Relaxation rate of a kinetically constrained spin chain

In equilibrium the sites of an infinite chain independently hold 0 or 1, with probabilities 2/5 and 3/5. Site i is redrawn at rate 1 in the surroundings ·10, ·11 and at rate 2 in the surroundings ·01 (the dot is site i), and is frozen otherwise. Bound the generator's gap Δ.

All bounds are rounded outwards (lower ones down, upper ones up). The percentage width comes from the printed bounds.

Minus the generator is H = Σhᵢ, where hᵢ = g(1 − average over site i), and the rate g depends on the context, which is written with a dot for that site. A site with 11 on its right is always mobile, so that string can spread to free any site, and only constants are invariant.

On 2 free sites (in parentheses) between fixed ones, the nonzero blocks of H are
(00,01,10,11)01: [[6,−6,0,0], [−4,7,0,−3], [0,0,6,−6], [0,−2,−4,6]]/5, characteristic polynomial x(x − 2)(5x² − 15x + 6), eigenvalues 0, (15 − √105)/10, 2, (15 + √105)/10
(00,01,10,11)10 (and 1 more with this spectrum): [[9,−3,−6,0], [−2,5,0,−3], [−4,0,7,−3], [0,−2,−2,4]]/5, characteristic polynomial x(x − 1)(5x² − 20x + 17), eigenvalues 0, 1, (10 − √15)/5, (10 + √15)/5
(01,11)00: [[3,−3], [−2,2]]/5, eigenvalues 0, 1

On 3 free sites, the slowest blocks of H are
(000,001,010,011,100,101,110,111)01: [[6,−6,0,0,0,0,0,0], [−4,13,0,−3,0,−6,0,0], [0,0,9,−6,0,0,−3,0], [0,−2,−4,9,0,0,0,−3], [0,0,0,0,6,−6,0,0], [0,−4,0,0,−4,11,0,−3], [0,0,−2,0,0,0,8,−6], [0,0,0,−2,0,−2,−4,8]]/5, characteristic polynomial x(x − 2)(5x² − 15x + 6)(125x⁴ − 1125x³ + 3375x² − 3845x + 1434), eigenvalues 0, (15 − √105)/10, 0.782, 1.22, 2, …
(000,001,010,011,100,101,110,111)10 (and 1 more with this spectrum): [[9,−3,−6,0,0,0,0,0], [−2,11,0,−3,0,−6,0,0], [−4,0,10,−3,0,0,−3,0], [0,−2,−2,7,0,0,0,−3], [0,0,0,0,9,−3,−6,0], [0,−4,0,0,−2,9,0,−3], [0,0,−2,0,−4,0,9,−3], [0,0,0,−2,0,−2,−2,6]]/5, characteristic polynomial x(x − 1)(5x² − 20x + 17)(125x⁴ − 1125x³ + 3525x² − 4455x + 1854), eigenvalues 0, 0.831, 1, (10 − √15)/5, 1.77, …

A short certificate, checked exactly, is M = 0.05{h₁,h₂} + 0.65{h₂,h₃} + 0.32{h₃,h₄} − 0.02{h₄,h₅} + 0.52{h₁,h₃} + 0.26{h₂,h₄} + 0.22{h₃,h₅} + 0.7{h₁,h₄} + 0.3{h₂,h₅} + {h₁,h₅} + ΣᵢΣ_P aᵢ(P) g(P) Pᵢ ≥ 0, where h = Σg(P) P, with one projector P for each context:
context | g | a₁, a₂, a₃, a₄, a₅ | g − Σa
·01 | 2 | 0.54, 0.03, 0.6, 0.35, 0.17 | 0.31
·10 | 1 | 0.1, 0.45, 0.05, 0.01, 0.08 | 0.31
·11 | 1 | −0.15, 0.4, 0.35, 0, 0.09 | 0.31
The anticommutators have total weight 1 at each distance up to 4, as in H², and farther terms commute and have products ≥ 0. So the translates of M add up to at most H² − 0.31H, and Δ ≥ 0.31.

Upper bounds. A test function Σₓe^(ikx)uₓ gives Δ ≤ f/S, its Dirichlet form over its variance, per site. Below, [w] is 1 where the string w occurs and 0 elsewhere. For u = [000000] at k = 0, f sums probability × rate × |change|² over one direction of each move that contributes: 00000(1→0)01 0.001475 × 4/5 × 4; 00000(1→0)1 288/78125 × 2/5 × 1; 10000(1→0)01 0.002212 × 4/5 × 1. S is the Fourier sum of the covariances at all distances, and both come from unrounded values. The best few distinct bounds from each length of string, with k the best multiple of π/2 or π/3 for each u:
u | mean | covariance at distance 0, 1, … | k | S | f | Δ ≤
[0] | 2/5 | 6/25 | 0 | 6/25 | 162/625 | 27/25
[01] | 6/25 | 114/625, −36/625 | π | 186/625 | 1134/3125 | 189/155
[11] | 9/25 | 144/625, 54/625 | 0 | 252/625 | 1476/3125 | 41/35
[000] | 8/125 | 936/15625, 336/15625, 96/15625 | 0 | 72/625 | 1944/15625 | 27/25
[100] | 12/125 | 0.0868, −144/15625, −144/15625 | π/2 | 1644/15625 | 2052/15625 | 171/137
[0000] | 16/625 | 0.0249, 0.00958, 0.00344, 0.000983 | 0 | 20688/390625 | 3888/78125 | 405/431
[00000] | 32/3125 | 0.0101, 0.00399, 0.00153, 0.000551, … | 0 | 0.0226 | 0.0199 | 0.881
[000000] | 64/15625 | 0.00408, 0.00162, 0.000639, 0.000245, … | 0 | 0.00932 | 0.00796 | 0.855
Optimizing u on 2, 3, 7, 9 sites (2, 4, 64, 256 parameters, 0.7 s) gives Δ ≤ 1.08, 0.806, 0.612, 0.567.

Lower bounds. Let εₘ be the least nonzero level of m consecutive terms with the worst fixed boundary. Terms more than 2 apart commute, so their products are ≥ 0, and ‖h‖ ≤ 2. Squaring the block and adding its translates, as Knabe did, then gives Δ ≥ (mεₘ − 2² × 2)/(m − 2), which no length below makes positive. More flexibly, a semidefinite program makes Σᵢⱼhᵢhⱼ/(m − |i − j|) − γΣhᵢ/m + Y⊗1 − 1⊗Y ≥ 0 on the block, where Y acts on the excited states of m − 1 terms, within each class of strings that they connect. Over all translates Y cancels and only distant products are missing, so H² ≥ γH and Δ ≥ γ.
m | largest matrix | εₘ ≥ | that boundary | unknowns in Y | γ | seconds
3 | 8 | 0.4753 | …01 | 19 | fails (≈ −0.081) | 0.03
4 | 16 | 0.4753 | …01 | 91 | 0.257 | 0.07
5 | 32 | 0.4753 | …01 | 395 | 0.419 | 0.2
6 | 64 | 0.4753 | …01 | 1643 | 0.437 | 3
7 | 128 | 0.4753 | …01 | 6699 | 0.446 | 68
8 | 256 | 0.4753 | …01 | – | not run | 0.2

What mattered at m = 6. Each version of that inequality is limited by a worst block state (uncertified), whose products at distance 0, 1, … add up to about the best γ, in units of its energy. With Y = 0 it has 9, 8, 13, 28, 13, 29% of its energy on successive terms, whereas Y forces equal shares.
version | % of its energy in the leading contexts | products by distance | γ
Y = 0 | ·01: 75, ·10: 21, ·11: 4 | 1.7498, −0.1755, −1.6517, 0.0777, 0.0452, 0.0027 | 0.0483
no products beyond distance 2 | ·01: 68, ·10: 20, ·11: 12 | 1.676, −0.002, −1.500 | 0.173
full | ·01: 71, ·10: 18, ·11: 11 | 1.713, 0.010, −1.433, 0.084, 0.059, 0.006 | 0.437

So 0.446 ≤ Δ ≤ 0.567, a width of 21% of the upper bound.